A particle in a polyomino of 13 squares

· A · · ·
B C D E F
G H I J ·
K L M · ·

A to M are unit squares. Bound the lowest eigenvalue λ of the continuum −∇² in the lettered region, with ψ = 0 on its walls. How much does λ rise when one square is removed?

Bounds, including those on each rise, are rounded outwards (lower ones down, upper ones up). Gaps and rises come from the printed bounds.

Enlarging the region lowers λ, so the enclosing 5×4 box gives λ ≥ π²(1/25 + 1/16) ≥ 1.011. Rounding it into a disc of the same area 13 also lowers it (Faber–Krahn), so λ ≥ 2.4048²π/13 ≥ 1.397. Along a wall-to-wall chord of length ℓ, the kinetic energy is at least π²/ℓ² per unit probability. Summed over the axis-parallel chords through a point, 1/ℓ² is 1/25 + 1/16 = 41/400 in C; 1/16 + 1/16 = 1/8 in H; 1/25 + 1/9 = 34/225 in B and D; 1/16 + 1/9 = 25/144 in G, I and L; 1/9 + 1/9 = 2/9 in K and M; 1/25 + 1/4 = 29/100 in E; and no less in A, F and J. So λ ≥ 41π²/400 ≥ 1.011.

The inscribed 3×3 rectangle BCDGHIKLM gives λ ≤ 2π²/9 ≤ 2.194. A better trial state mixes the normalized ground states of two rectangles, each extended by zero: u₁ on BCDGHIKLM (3×3, level 2.194) and u₂ on BCDEGHIJ (4×2, level 3.085). Where they overlap, (∫uᵢuⱼ, ∫∇uᵢ·∇uⱼ) is (0.722, 1.24) for u₁u₂. These are rounded to the safe side, and ψ = 10u₁ + 3u₂ has ∫ψ² ≥ 152.32 and ∫|∇ψ|² ≤ 321.565, so λ ≤ 2.112.

Hersch's method gives each shared edge its own number p, and adds p∫ψ² over that edge to the energy on one side and −p∫ψ² on the other, which changes nothing in total. Each square then separates into intervals with these Robin coefficients at their ends (∞ at walls), and λ is at least the lowest square's level. The table gives each interval's two coefficients and its ground state, with rounded constants and coordinates measured within the square, and adds up the exact levels, each rounded down.

square | x ends: ground state | y ends: ground state | level ≥
A | (∞, ∞): sin(πx) | (−2.86, ∞): sinh(2.84(1−y)) | 9.869 − 8.069 = 1.800
B | (∞, −0.94): sin(0.422x) | (−0.39, ∞): sin(1.27(1−y)) | 0.177 + 1.622 = 1.799
C | (0.94, 0.38): cos(1.07x − 0.72) | (−0.43, 2.86): sin(0.806(1−y) + 0.27) | 1.135 + 0.649 = 1.784
D | (−0.38, 0.81): sin(0.327(1−x) + 0.38) | (−0.36, ∞): sin(1.30(1−y)) | 0.106 + 1.692 = 1.798
E | (−0.81, 2.86): sinh(0.399(1−x) + 0.14) | (−0.24, ∞): sin(1.40(1−y)) | −0.160 + 1.963 = 1.803
F | (−2.86, ∞): sinh(2.84(1−x)) | (∞, ∞): sin(πy) | −8.069 + 9.869 = 1.800
G | (∞, −0.7): sin(0.921x) | (0.65, 0.39): cos(0.971y − 0.59) | 0.847 + 0.943 = 1.790
H | (0.7, 0.21): cos(0.895x − 0.66) | (0.66, 0.43): cos(0.994y − 0.59) | 0.800 + 0.988 = 1.788
I | (−0.21, 1.35): sin(0.783(1−x) + 0.53) | (1.05, 0.36): cos(1.09y − 0.77) | 0.613 + 1.182 = 1.795
J | (−1.35, ∞): sinh(1.06(1−x)) | (∞, 0.24): sin(1.71y) | −1.127 + 2.924 = 1.797
K | (∞, −0.71): sin(0.906x) | (∞, −0.65): sin(0.990y) | 0.821 + 0.979 = 1.800
L | (0.71, 0.25): cos(0.921x − 0.66) | (∞, −0.66): sin(0.976y) | 0.849 + 0.953 = 1.802
M | (−0.25, ∞): sin(1.39(1−x)) | (∞, −1.05): sinh(0.389y) | 1.941 − 0.152 = 1.789

Hence λ ≥ 1.784, set by C. Subdividing tightens this. Each row below uses the optimal p on its grid for the lower bound, and Rayleigh–Ritz with piecewise biquadratic functions for the upper one. Graded parts grow as 1:3:5:… from both ends.

parts per side | numbers p | functions | lower | upper | gap/upper | time
1 | 17 | 35 | 1.793 | 1.889 | 5.1% | 9 ms
2 equal | 86 | 173 | 1.821 | 1.877 | 3.0% | 20 ms
4 equal | 380 | 761 | 1.845 | 1.873 | 1.5% | 40 ms
8 equal | 1592 | 3185 | 1.858 | 1.871 | 0.69% | 0.2 s
8 graded | 1592 | 3185 | 1.8634 | 1.8693 | 0.32% | 0.1 s
16 graded | 6512 | 13025 | 1.8673 | 1.8691 | 0.096% | 0.8 s

The certificate's 1.784 closes 82% of the gap between Faber–Krahn's 1.397 and the upper bound 1.8691.

Removing a square can only raise λ. The same method encloses the new level, here for seven of the squares, favouring the well-occupied ones, beside the (uncertified) probability that each held before. Rises are measured from [1.8673, 1.8691].

removed | probability | lower | upper | rise
B | 3.1% | 2.273 | 2.279 | 21% to 23%
C, which cuts off A | 13% | 3.116 | 3.126 | 66% to 68%
D | 8.5% | 2.662 | 2.668 | 42% to 43%
G | 8.0% | 2.562 | 2.570 | 37% to 38%
H | 30% | 4.271 | 4.284 | 128% to 130%
I | 19% | 3.297 | 3.303 | 76% to 77%
J | 1.8% | 2.085 | 2.088 | 11% to 12%